A two-dimensional donor in a disc with a harmonic potential and a Robin wall: local-energy bounds

In effective atomic units, H = −½∇² − 2/r + 0.00125r² acts in the 2D continuum region r < 5, with ∂ψ/∂r = −0.25ψ at r = 5. States go as e^(imφ). Bound E, the lowest level with m = −3, from both sides. Levels are counted within that sector.

Bounds are rounded outwards (lower ones down, upper ones up). Gaps come from the printed numbers.

Put r = 5x and write the radial function as r³ f(x). On 0 < x < 1,
  Hf = [−16x f″ − 112f′ − (320 − 25x³)f]/(800x).
The boundary condition is f′(1) = −(17/4)f(1). If f > 0 inside, E lies between the extremes of the local energy e = Hf/f (Barta). For e to stay finite, f needs f′(0) = −(20/7)f(0) (the cusp).

For f = a₀ + a₁x + a₂x² that means 20a₀ + 7a₁ = 0 and 17a₀ + 21a₁ + 25a₂ = 0, so f = 175 − 500x + 301x². It has a zero between 0 and 3/4, since f(3/4) = −491/16, and gives no bound.

Degree 4 allows:
  f = 77 − 220x + 290x² − 195x³ + 52x⁴,
  f′ = −220 + 580x − 585x² + 208x³,
  f″ = 580 − 1170x + 624x²,
  800x·Hf = −3840x − 8560x² + 31045x³ − 22140x⁴ + 7250x⁵ − 4875x⁶ + 1300x⁷,
  e = (−768 − 1712x + 6209x² − 4428x³ + 1450x⁴ − 975x⁵ + 260x⁶)/(12320 − 35200x + 46400x² − 31200x³ + 8320x⁴).
Expand both polynomials in x^j(1 − x)^(6 − j):
j | numerator | denominator | ratio
0 | −768 | 12320 | −0.062
1 | −6320 | 38720 | −0.163
2 | −13871 | 55200 | −0.251
3 | −12072 | 48800 | −0.247
4 | −3220 | 25920 | −0.124
5 | 309 | 6560 | 0.047
6 | 36 | 640 | 0.056
The denominators are positive, so f has no other zero and e is a weighted mean of the ratios. Rows 2 and 6, rounded outwards, prove −0.252 ≤ E ≤ 0.057.

Degree 7 does better:
  f = 462 − 1320x + 1744x² − 1445x³ + 854x⁴ − 373x⁵ + 110x⁶ − 16x⁷,
  f′ = −1320 + 3488x − 4335x² + 3416x³ − 1865x⁴ + 660x⁵ − 112x⁶,
  f″ = 3488 − 8670x + 10248x² − 7460x³ + 3300x⁴ − 672x⁵,
  800x·Hf = −24064x + 66160x² − 72610x³ + 21960x⁴ + 36240x⁵ − 48029x⁶ + 26470x⁷ − 9325x⁸ + 2750x⁹ − 400x¹⁰,
  e = (−24064 + 66160x − 72610x² + 21960x³ + 36240x⁴ − 48029x⁵ + 26470x⁶ − 9325x⁷ + 2750x⁸ − 400x⁹)/(369600 − 1056000x + 1395200x² − 1156000x³ + 683200x⁴ − 298400x⁵ + 88000x⁶ − 12800x⁷).
Expand both polynomials in x^j(1 − x)^(9 − j):
j | numerator | denominator | ratio
0 | −24064 | 369600 | −0.06511
1 | −150416 | 2270400 | −0.06625
2 | −409634 | 6252800 | −0.06551
3 | −655206 | 10088800 | −0.06494
4 | −683914 | 10480000 | −0.06526
5 | −479643 | 7259200 | −0.06607
6 | −221812 | 3348800 | −0.06624
7 | −64923 | 989600 | −0.06561
8 | −11212 | 169600 | −0.06611
9 | −848 | 12800 | −0.06625
Rows 1 and 3, rounded outwards, prove −0.06626 ≤ E ≤ −0.06494.

The next level in the sector is Δ ≈ 0.694 higher. Polynomials fitted to flatten e about a numerical solution's energy, checked exactly, give:
degree | lower | upper | gap/Δ | seconds
4 | −0.113 | −0.013 | 0.14 | 0.008
6 | −0.0667 | −0.0650 | 0.0024 | 0.01
8 | −0.065902 | −0.065883 | 2.7e-5 | 0.02
10 | −0.06589246 | −0.06589231 | 2.2e-7 | 0.02

At E ≈ −0.06589 the eigenfunction's series begins 1 − 2.86x + 3.78x² − 3.15x³ + 1.92x⁴ − 0.969x⁵, and f/462 begins 1 − 2.86x + 3.77x² − 3.13x³ + 1.85x⁴ − 0.807x⁵. The printed f of degree 7 has ⟨r⟩ ≈ 3.829, against 3.829 for the eigenfunction (both uncertified). Its bounds are 0.0019 Δ apart, while its mean energy is only 7.8e-8 Δ above E (from unrounded values).

Local-energy bounds on the same level with ∂ψ/∂r = −σψ at r = 5:
σ | lower | upper
0 | −0.13316 | −0.13315
0.2 | −0.07745 | −0.07744
2 | 0.09220 | 0.09221
∞ (ψ = 0) | 0.17483 | 0.17484
The level crosses zero between σ = 0.2 and 2.